Ground state of 8 particles with the Coulomb repulsion 1/r on a sphere under gravity

8 identical classical particles lie on the sphere ρ² + z² = 1, each with the energy U = 2(1 + z) (ρ is the distance from the z axis). Each of the 28 pairs adds v = 1/r, with r the straight-line distance. Enclose the lowest energy E₀ over all configurations.

Bounds are rounded outwards (lower ones down, upper ones up). Gaps come from the printed bounds.

The tangent in r² at r = 1.51 gives v ≥ 0.99337 − 0.14523r² (rounded outwards). All points lie in a ball of squared radius 1, so Σ_pairs r² ≤ 64, while U ≥ 0, and E₀ ≥ 18.5.

The best of 600 numerical descents (point group C2v), with its particles grouped by place on the meridian, and with distances and energies from the unrounded positions:
particles | ρ | z | azimuths φ (°) | nearest r | ΣU | Σv within
4 | 0.989 | −0.15 | 0 70 180 250 | 0.957 | 6.8013 | 4.0032
2 | 0.79 | −0.614 | 125 305 | 0.949 | 1.5458 | 0.6332
2 | 0.445 | −0.895 | 35 215 | 0.89 | 0.4184 | 1.1230
Pairs between rows add 6.6072 (1 with 2), 6.5304 (1 with 3), 4.2134 (2 with 3). The total, verified and rounded up, gives E₀ ≤ 31.876.

Let K(x, x′) = Σ_m K_m(s, s′) cos m(φ − φ′), s being the place on the meridian. If each K_m is a positive semidefinite form in a few functions of s, then Σ_ij K, with i = j included, is a sum of squares. Subtracting it and sharing the one-body terms among the pairs gives E₀ ≥ 28 min [v − 2K(x, x′) + W(x) + W(x′)] with W = [U − K(x, x)]/7. With functions adapted to the trial configuration above, a semidefinite program picks K at sampled positions, and the minimum is then bounded rigorously on small cells that cover all positions. Its dual, the relaxed optimum, is a pair distribution that no configuration need have. The table gives its (uncertified) particle count and mean z in zones cut midway between the rows above. Gaps are relative to 8a|v′(a)| = 8.39, with a = 0.953 the median nearest distance.
functions for m = 0, 1, … | relaxed optimum | lower bound | gap | seconds
4 1 | 0.02 at −0.08, 7.97 at −0.53, 0.01 at −0.85 | 29.35 | 30% | 4.8
5 2 1 | 3.23 at −0.12, 2.3 at −0.67, 2.47 at −0.82 | 31.038 | 10% | 5.8
6 4 3 1 1 | 4.31 at −0.2, 1.17 at −0.66, 2.52 at −0.84 | 31.708 | 2.0% | 5.3
8 6 5 4 2 1 1 | 5.02 at −0.21, 0.08 at −0.62, 2.9 at −0.86 | 31.846 | 0.36% | 6.0
11 9 7 6 5 4 3 2 1 1 | 4.47 at −0.19, 0.73 at −0.49, 2.8 at −0.86 | 31.859 | 0.20% | 6.9

A harmonic costs nothing on a thin ring where its own sum vanishes. On the trial's largest row, the unrounded angles give Σ_ij cos m(φ − φ′) = 0, 1.79, 0, 9.63, 0, 11.68, 0, 0.67, 0 for m = 1 to 9. Of the best kernel's gap of 0.017 (with shares from unrounded values), 28% is the trial's Σ_ij K, led by m = 0 (13%) and m = 2 (9%). Passing from sampled positions to whole cells loses 14%, and the rest is pairs above the minimum.

The number n of particles with z > cos(25π/32) ≈ −0.773 is 6 in the trial and 5.2 in the best kernel's relaxed optimum. Once n is fixed, pairs with two, one or no particles there can have separate minima. For n = 6 a new kernel gives 15 × 1.138221 + 12 × 1.137809 + 1 × 1.1342 ≥ 31.861. One more kernel is made for n = 0 to 5 together and one for n = 7 to 8 together (25 s in all), and each n takes the best bound from any kernel, the earlier ones included:
n | E, at least
0 to 3 | 31.891
4 | 31.875
5 to 6 | 31.861
7 | 31.872
8 | 31.891
Bounds above 31.876 rule out all but n = 4 to 7 for a ground state. In all, 31.861 ≤ E₀ ≤ 31.876, a gap of 0.18% against the tangent's 159%.